A quantum dot of twelve unit cubes in two layers

Layer 1:
A B C
D E F
G H ·

Layer 2:
· · ·
I J ·
K L ·

Layers are stacked along z, with x to the right and y up the page. Bound the lowest eigenvalue λ of the continuum −∇² in the union of A to L, with ψ = 0 on its surface. How much does λ rise when one cube is removed?

Bounds, including those on each rise, are rounded outwards (lower ones down, upper ones up). Gaps and rises come from the printed bounds.

Enlarging the dot lowers λ, so the enclosing 3×3×2 box gives λ ≥ π²(1/9 + 1/9 + 1/4) ≥ 4.660. The ball of the same volume 12, with a radius just under 1.4203, lies lower too (Faber–Krahn), so λ ≥ π²/1.4203² ≥ 4.892. Along a wall-to-wall chord of length ℓ, the kinetic energy is at least π²/ℓ² per unit probability. Summed over the axis-parallel chords through a point, 1/ℓ² is 1/9 + 1/9 + 1/4 = 17/36 in D and E; 1/9 + 1/4 + 1/4 = 11/18 in G and H; 1/4 + 1/4 + 1/4 = 3/4 in I, J, K and L; 1/9 + 1/9 + 1 = 11/9 in A and B; 1/9 + 1/4 + 1 = 49/36 in C and F. So λ ≥ 17π²/36 ≥ 4.660.

A plane section, which costs at least its own lowest level (certified separately), can replace two of the chords. Each cube then pays for its section and for the chord normal to it.

normal | sections and their lower bounds | a cheapest cube | λ ≥
x | ADGIK, BEHJL 4.69; CF 12.33 | A: 4.69 + π²/9 | 5.78
y | DEFIJ 4.69; GHKL 4.93; ABC 10.96 | D: 4.69 + π²/9 | 5.78
z | ABCDEFGH 2.72; IJKL 4.93 | D: 2.72 + π²/4 | 5.18

The inscribed 2×2×2 box DEGHIJKL gives λ ≤ 3π²/4 ≤ 7.403. A better trial state mixes the normalized ground states of two boxes, each extended by zero: u₁ on DEGHIJKL (2×2×2, level 7.403) and u₂ on ABCDEF (3×2×1, level 13.44). Where they overlap, (∫uᵢuⱼ, ∫∇uᵢ·∇uⱼ) is (0.154, 0.170) for u₁u₂. These are rounded to the safe side, and ψ = 20u₁ + 3u₂ has ∫ψ² ≥ 427.48 and ∫|∇ψ|² ≤ 3102.56, so λ ≤ 7.258.

Hersch's method gives each shared face its own number p, and adds p∫ψ² over that face to the energy on one side and −p∫ψ² on the other, which changes nothing in total. Each cube then separates into intervals with these Robin coefficients at their ends (∞ at walls), and λ is at least the lowest cube's level. The table gives each interval's two coefficients and its ground state, with rounded constants and coordinates measured within the cube, and adds up the exact levels, each rounded down.

cube | x ends: ground state | y | z | level ≥
A | (∞, −0.2): sin(1.43x) | (−2.3, ∞): sinh(2.25(1−y)) | (∞, ∞): sin(πz) | 2.05 − 5.06 + 9.86 = 6.85
B | (0.2, 1.3): cos(1.07x − 0.19) | (−2.1, ∞): sinh(2.03(1−y)) | (∞, ∞): sin(πz) | 1.14 − 4.12 + 9.86 = 6.88
C | (−1.3, ∞): sinh(0.978(1−x)) | (−1.6, ∞): sinh(1.43(1−y)) | (∞, ∞): sin(πz) | −0.96 − 2.04 + 9.86 = 6.86
D | (∞, −0.1): sin(1.50x) | (0.2, 2.3): sin(1.24(1−y) + 0.49) | (∞, 0.3): sin(1.74z) | 2.26 + 1.53 + 3.03 = 6.82
E | (0.1, 2.8): sin(1.24(1−x) + 0.42) | (0.4, 2.1): sin(1.31(1−y) + 0.56) | (∞, 0.6): sin(1.88z) | 1.52 + 1.71 + 3.53 = 6.76
F | (−2.8, ∞): sinh(2.78(1−x)) | (∞, 1.6): sin(2.20y) | (∞, ∞): sin(πz) | −7.72 + 4.83 + 9.86 = 6.97
G | (∞, −0.1): sin(1.50x) | (∞, −0.2): sin(1.43y) | (∞, 0): sin(πz/2) | 2.26 + 2.05 + 2.46 = 6.77
H | (0.1, ∞): sin(1.63(1−x)) | (∞, −0.4): sin(1.26y) | (∞, 0.1): sin(1.63z) | 2.66 + 1.59 + 2.66 = 6.91
I | (∞, −0.2): sin(1.43x) | (0.3, ∞): sin(1.74(1−y)) | (−0.3, ∞): sin(1.35(1−z)) | 2.05 + 3.03 + 1.82 = 6.90
J | (0.2, ∞): sin(1.69(1−x)) | (0.2, ∞): sin(1.69(1−y)) | (−0.6, ∞): sin(1.05(1−z)) | 2.85 + 2.85 + 1.10 = 6.80
K | (∞, 0): sin(πx/2) | (∞, −0.3): sin(1.35y) | (0, ∞): cos(πz/2) | 2.46 + 1.82 + 2.46 = 6.74
L | (0, ∞): cos(πx/2) | (∞, −0.2): sin(1.43y) | (−0.1, ∞): sin(1.50(1−z)) | 2.46 + 2.05 + 2.26 = 6.77

Hence λ ≥ 6.74, set by K, which beats the planes' 5.78. Subdividing tightens this. Each row below uses the optimal p on its grid for the lower bound, and Rayleigh–Ritz with piecewise triquadratic functions for the upper one. Graded parts grow as 1:3:5 from both ends.

parts per side | numbers p | functions | lower | upper | gap/upper | time
1 | 18 | 39 | 6.82 | 7.17 | 4.9% | 10 ms
2 equal | 216 | 511 | 6.92 | 7.09 | 2.4% | 50 ms
4 equal | 2016 | 5055 | 6.992 | 7.068 | 1.1% | 0.6 s
4 graded | 2016 | 5055 | 7.011 | 7.063 | 0.74% | 0.6 s
6 graded | 7128 | 18239 | 7.033 | 7.060 | 0.38% | 5.6 s

Removing a cube can only raise λ. The same method encloses the new level, here for seven of the cubes, favouring the well-occupied ones, beside the (uncertified) probability that each held before. Rises are measured from [7.033, 7.060].

removed | probability | lower | upper | rise
A | 0.5% | 7.197 | 7.237 | 1.9% to 3.0%
D | 15% | 10.06 | 10.34 | 42% to 48%
E | 17% | 10.30 | 10.53 | 45% to 50%
G | 11% | 9.27 | 9.57 | 31% to 37%
I | 12% | 9.65 | 9.92 | 36% to 42%
J | 12% | 9.99 | 10.23 | 41% to 46%
K | 10% | 9.04 | 9.30 | 28% to 33%